Three Coulomb attractions of strengths 3, 1 and 1 between masses 1, 2 and 3

In the 3D continuum (ħ = 1), three particles with masses 1, 2 and 3 have
H = p₁²/2 + p₂²/4 + p₃²/6 − 3/r₁₂ − 1/r₁₃ − 1/r₂₃.
E is the bottom of the spectrum at zero total momentum.

Final and intermediate bounds are rounded outwards (lower ones down, upper ones up), with their coefficients rounded in the safe direction and the minima after the result to the nearest. Gaps come from the printed bounds.

1. Pairs. If the momentum k is conjugate to a separation r, then ak² − g/r is a hydrogen atom, so at least −g²/(4a). A sum of such terms is at least the sum of their minima. If each particle splits its kinetic energy equally among its pairs, they get a = 3/8, 1/3, 5/24, and E ≥ −(9/(3/8) + 1/(1/3) + 1/(5/24))/4 = −7.95.

2. Pairs at zero total momentum. Each of these momenta is conjugate to its pair's separation, and is squared using p₁ + p₂ + p₃ = 0:
k₁₂ = 5p₁/8 − 3p₂/8, k₁₂² = 5p₁²/8 + 3p₂²/8 − 15p₃²/64
k₁₃ = 0.46p₁ − 0.54p₃, k₁₃² = 0.46p₁² − 0.2484p₂² + 0.54p₃²
k₂₃ = p₂/4 − 3p₃/4, k₂₃² = −3p₁²/16 + p₂²/4 + 3p₃²/4
The kinetic energy is at least 0.678k₁₂² + 0.264k₁₃² + 0.244k₂₃², term by term:
p₁²: (5/8)·0.678 + 0.46·0.264 − (3/16)·0.244 ≤ 1/2
p₂²: (3/8)·0.678 − 0.2484·0.264 + (1/4)·0.244 ≤ 1/4
p₃²: −(15/64)·0.678 + 0.54·0.264 + (3/4)·0.244 ≤ 1/6
So E ≥ −(9/0.678 + 1/0.264 + 1/0.244)/4 ≥ −5.291.

3. Local energy. The positive ψ = exp(−2r₁₂ − 3r₁₃/4 − 1.2r₂₃) cancels every 1/r, and by Barta's inequality E is at least the least value of
Hψ/ψ = −3 − 3/8 − 0.6 − (3/2)·cos θ₁ − 1.2·cos θ₂ − 0.3·cos θ₃,
where θᵢ is the triangle's angle at i. With unit vectors eᵢ along the opposite sides, taken round the triangle, Σ wᵢ cos θᵢ = w₁w₂w₃(Σ 1/wᵢ² − |Σ eᵢ/wᵢ|²)/2. Here that vector's length is at least 10/3 − 2/3 − 5/6 ≥ 0, so the cosine terms are largest on a line with particle 3 in the middle, where they give 3/2 + 1.2 − 0.3 = 2.4. So E ≥ −6.375.

4. A trial state. Any state's mean energy bounds E from above. Put r₁₂ = x + y, r₁₃ = x + z, r₂₃ = y + z, with volume r₁₂r₁₃r₂₃ dx dy dz. For the weight exp(−αx − βy − γz), let Π = αβγ. In units of 1/Π³, the overlap (the integral of 1) is 2(α + β + γ)(αβ + αγ + βγ) − 4Π, and the integral of 1/r₁₂ is 2α²β² + (α + β + γ)Π. By parts, ψ = e^(−F) has ⟨p²⟩ = ⟨∇²F⟩/2. Take ψ = exp(−2r₁₂ − r₁₃ − 3r₂₃/2).
ψ² has (α, β, γ) = (6, 7, 5), Π = 210 and overlap 2·18·107 − 4·210 = 3012. 1/r₁₂ gives 2·42² + 3780 = 7308, 1/r₁₃ gives 2·30² + 3780 = 5580 and 1/r₂₃ gives 2·35² + 3780 = 6230.
Then p₁² gives 2·7308 + 5580 = 20196, p₂² gives 2·7308 + (3/2)·6230 = 23961 and p₃² gives 5580 + (3/2)·6230 = 14925. The kinetic energy is (1/2)·20196 + (1/4)·23961 + (1/6)·14925 = 74303/4 and the net attraction is 3·7308 + 5580 + 6230 = 33734.
Multiplying the exponents by λ gives ⟨H⟩ ≤ 6.1673λ² − 11.199λ. At λ ≈ 0.9079, E ≤ −11.199²/(4·6.1673) ≤ −5.083.

Result: −5.291 ≤ E ≤ −5.083. Relative to the trial state's total binding, 5.083, the gaps are 56.4% (equal shares), 4.1% (tuned shares) and 25.4% (local energy). A large basis gives −5.103 (uncertified), 0.188 above the lower bound and 0.02 below the upper.

Since ⟨k²⟩ ≥ ⟨1/r⟩², step 2 also shows that the true ground state has Σ a(⟨1/r⟩ − g/(2a))² ≤ 5.291 − 5.083 = 0.208. Hence
⟨1/r₁₂⟩ lies within √(0.208/0.678) of 3/(2·0.678), so between 1.65 and 2.77; the trial state has 2.20.
⟨1/r₁₃⟩ lies within √(0.208/0.264) of 1/(2·0.264), so between 1.00 and 2.79; the trial state has 1.68.
⟨1/r₂₃⟩ lies within √(0.208/0.244) of 1/(2·0.244), so between 1.12 and 2.98; the trial state has 1.88.

Second case. Three particles with masses 1, 2 and 3 have
H = p₁²/2 + p₂²/4 + p₃²/6 − 3/r₁₂ − 1/r₁₃ − 6/r₂₃.

1. Pairs. If each particle splits its kinetic energy equally among its pairs, they get a = 3/8, 1/3, 5/24, and E ≥ −(9/(3/8) + 1/(1/3) + 36/(5/24))/4 = −49.95.

2. Pairs at zero total momentum.
k₁₂ = 0.9p₁ − p₂/10, k₁₂² = 0.9p₁² + p₂²/10 − 0.09p₃²
k₁₃ = 0.9p₁ − p₃/10, k₁₃² = 0.9p₁² − 0.09p₂² + p₃²/10
k₂₃ = 0.52p₂ − 0.48p₃, k₂₃² = −0.2496p₁² + 0.52p₂² + 0.48p₃²
The kinetic energy is at least 0.508k₁₂² + 0.16k₁₃² + 0.409k₂₃², term by term:
p₁²: 0.9·0.508 + 0.9·0.16 − 0.2496·0.409 ≤ 1/2
p₂²: 0.1·0.508 − 0.09·0.16 + 0.52·0.409 ≤ 1/4
p₃²: −0.09·0.508 + 0.1·0.16 + 0.48·0.409 ≤ 1/6
So E ≥ −(9/0.508 + 1/0.16 + 36/0.409)/4 ≥ −28.00.

3. Local energy. The positive ψ = exp(−2r₁₂ − 3r₁₃/4 − 7.2r₂₃) cancels every 1/r, and by Barta's inequality E is at least the least value of
Hψ/ψ = −3 − 3/8 − 21.6 − (3/2)·cos θ₁ − 7.2·cos θ₂ − 1.8·cos θ₃,
where θᵢ is the triangle's angle at i. Dropping the square leaves (7.2·1.8/(3/2) + 7.2·(3/2)/1.8 + 1.8·(3/2)/7.2)/2 = 7.5075. So E ≥ −32.49.

4. A trial state. Take ψ = exp(−r₁₂ − r₁₃ − 9r₂₃/2).
ψ² has (α, β, γ) = (4, 11, 11), Π = 484 and overlap 2·26·209 − 4·484 = 8932. 1/r₁₂ gives 2·44² + 12584 = 16456, 1/r₁₃ gives 2·44² + 12584 = 16456 and 1/r₂₃ gives 2·121² + 12584 = 41866.
Then p₁² gives 16456 + 16456 = 32912, p₂² gives 16456 + (9/2)·41866 = 204853 and p₃² gives 16456 + (9/2)·41866 = 204853. The kinetic energy is (1/2)·32912 + (1/4)·204853 + (1/6)·204853 = 1221737/12 and the net attraction is 3·16456 + 16456 + 6·41866 = 317020.
Multiplying the exponents by λ gives ⟨H⟩ ≤ 11.399λ² − 35.492λ. At λ ≈ 1.557, E ≤ −35.492²/(4·11.399) ≤ −27.62.

Result: −28.00 ≤ E ≤ −27.62. Relative to the trial state's total binding, 27.62, the gaps are 80.8% (equal shares), 1.4% (tuned shares) and 17.6% (local energy). A large basis gives −27.67 (uncertified).

Since ⟨k²⟩ ≥ ⟨1/r⟩², step 2 also shows that the true ground state has Σ a(⟨1/r⟩ − g/(2a))² ≤ 28.00 − 27.62 = 0.38. Hence
⟨1/r₁₂⟩ lies within √(0.38/0.508) of 3/(2·0.508), so between 2.08 and 3.82; the trial state has 2.87.
⟨1/r₁₃⟩ lies within √(0.38/0.16) of 1/(2·0.16), so between 1.58 and 4.67; the trial state has 2.87.
⟨1/r₂₃⟩ lies within √(0.38/0.409) of 6/(2·0.409), so between 6.37 and 8.30; the trial state has 7.30.

Third case. Three particles with masses 1, 2 and 3 have
H = p₁²/2 + p₂²/4 + p₃²/6 − 3/r₁₂ − 2/r₁₃ − 2/r₂₃.

1. Pairs. If each particle splits its kinetic energy equally among its pairs, they get a = 3/8, 1/3, 5/24, and E ≥ −(9/(3/8) + 4/(1/3) + 4/(5/24))/4 = −13.8.

2. Pairs at zero total momentum.
k₁₂ = 2p₁/3 − p₂/3, k₁₂² = 2p₁²/3 + p₂²/3 − 2p₃²/9
k₁₃ = 0.6p₁ − 0.4p₃, k₁₃² = 0.6p₁² − 0.24p₂² + 0.4p₃²
k₂₃ = p₂/2 − p₃/2, k₂₃² = −p₁²/4 + p₂²/2 + p₃²/2
The kinetic energy is at least 0.55k₁₂² + 25k₁₃²/72 + 0.3k₂₃², term by term:
p₁²: (2/3)·0.55 + 0.6·(25/72) − (1/4)·0.3 = 1/2
p₂²: (1/3)·0.55 − 0.24·(25/72) + (1/2)·0.3 = 1/4
p₃²: −(2/9)·0.55 + 0.4·(25/72) + (1/2)·0.3 = 1/6
So E ≥ −(9/0.55 + 4/(25/72) + 4/0.3)/4 = −8501/825 ≥ −10.305.

3. Local energy. The positive ψ = exp(−2r₁₂ − 3r₁₃/2 − 2.4r₂₃) cancels every 1/r, and by Barta's inequality E is at least the least value of
Hψ/ψ = −3 − 3/2 − 2.4 − 3·cos θ₁ − 2.4·cos θ₂ − 1.2·cos θ₃,
where θᵢ is the triangle's angle at i. With unit vectors eᵢ along the opposite sides, taken round the triangle, Σ wᵢ cos θᵢ = w₁w₂w₃(Σ 1/wᵢ² − |Σ eᵢ/wᵢ|²)/2. Here that vector's length is at least 5/6 − 1/3 − 5/12 ≥ 0, so the cosine terms are largest on a line with particle 3 in the middle, where they give 3 + 2.4 − 1.2 = 4.2. So E ≥ −11.1.

4. A trial state. Take ψ = exp(−r₁₂ − r₁₃ − 3r₂₃/2).
ψ² has (α, β, γ) = (4, 5, 5), Π = 100 and overlap 2·14·65 − 4·100 = 1420. 1/r₁₂ gives 2·20² + 1400 = 2200, 1/r₁₃ gives 2·20² + 1400 = 2200 and 1/r₂₃ gives 2·25² + 1400 = 2650.
Then p₁² gives 2200 + 2200 = 4400, p₂² gives 2200 + (3/2)·2650 = 6175 and p₃² gives 2200 + (3/2)·2650 = 6175. The kinetic energy is (1/2)·4400 + (1/4)·6175 + (1/6)·6175 = 57275/12 and the net attraction is 3·2200 + 2·2200 + 2·2650 = 16300.
Multiplying the exponents by λ gives ⟨H⟩ ≤ 3.3613λ² − 11.478λ. At λ ≈ 1.707, E ≤ −11.478²/(4·3.3613) ≤ −9.798.

Result: −10.305 ≤ E ≤ −9.798. Relative to the trial state's total binding, 9.798, the gaps are 40.8% (equal shares), 5.2% (tuned shares) and 13.3% (local energy). A large basis gives −9.823 (uncertified).

In the trial state at λ = 1.707, ⟨p₁²⟩ ≈ 9.0288, ⟨p₂²⟩ ≈ 12.671 and ⟨p₃²⟩ ≈ 12.671. The pair terms of step 2 then average:
12: 0.55·7.4271 − 3·2.6446 ≈ −3.849, against the minimum −4.091
13: (25/72)·7.4446 − 2·2.6446 ≈ −2.704, against the minimum −2.880
23: 0.3·10.414 − 2·3.1856 ≈ −3.247, against the minimum −3.333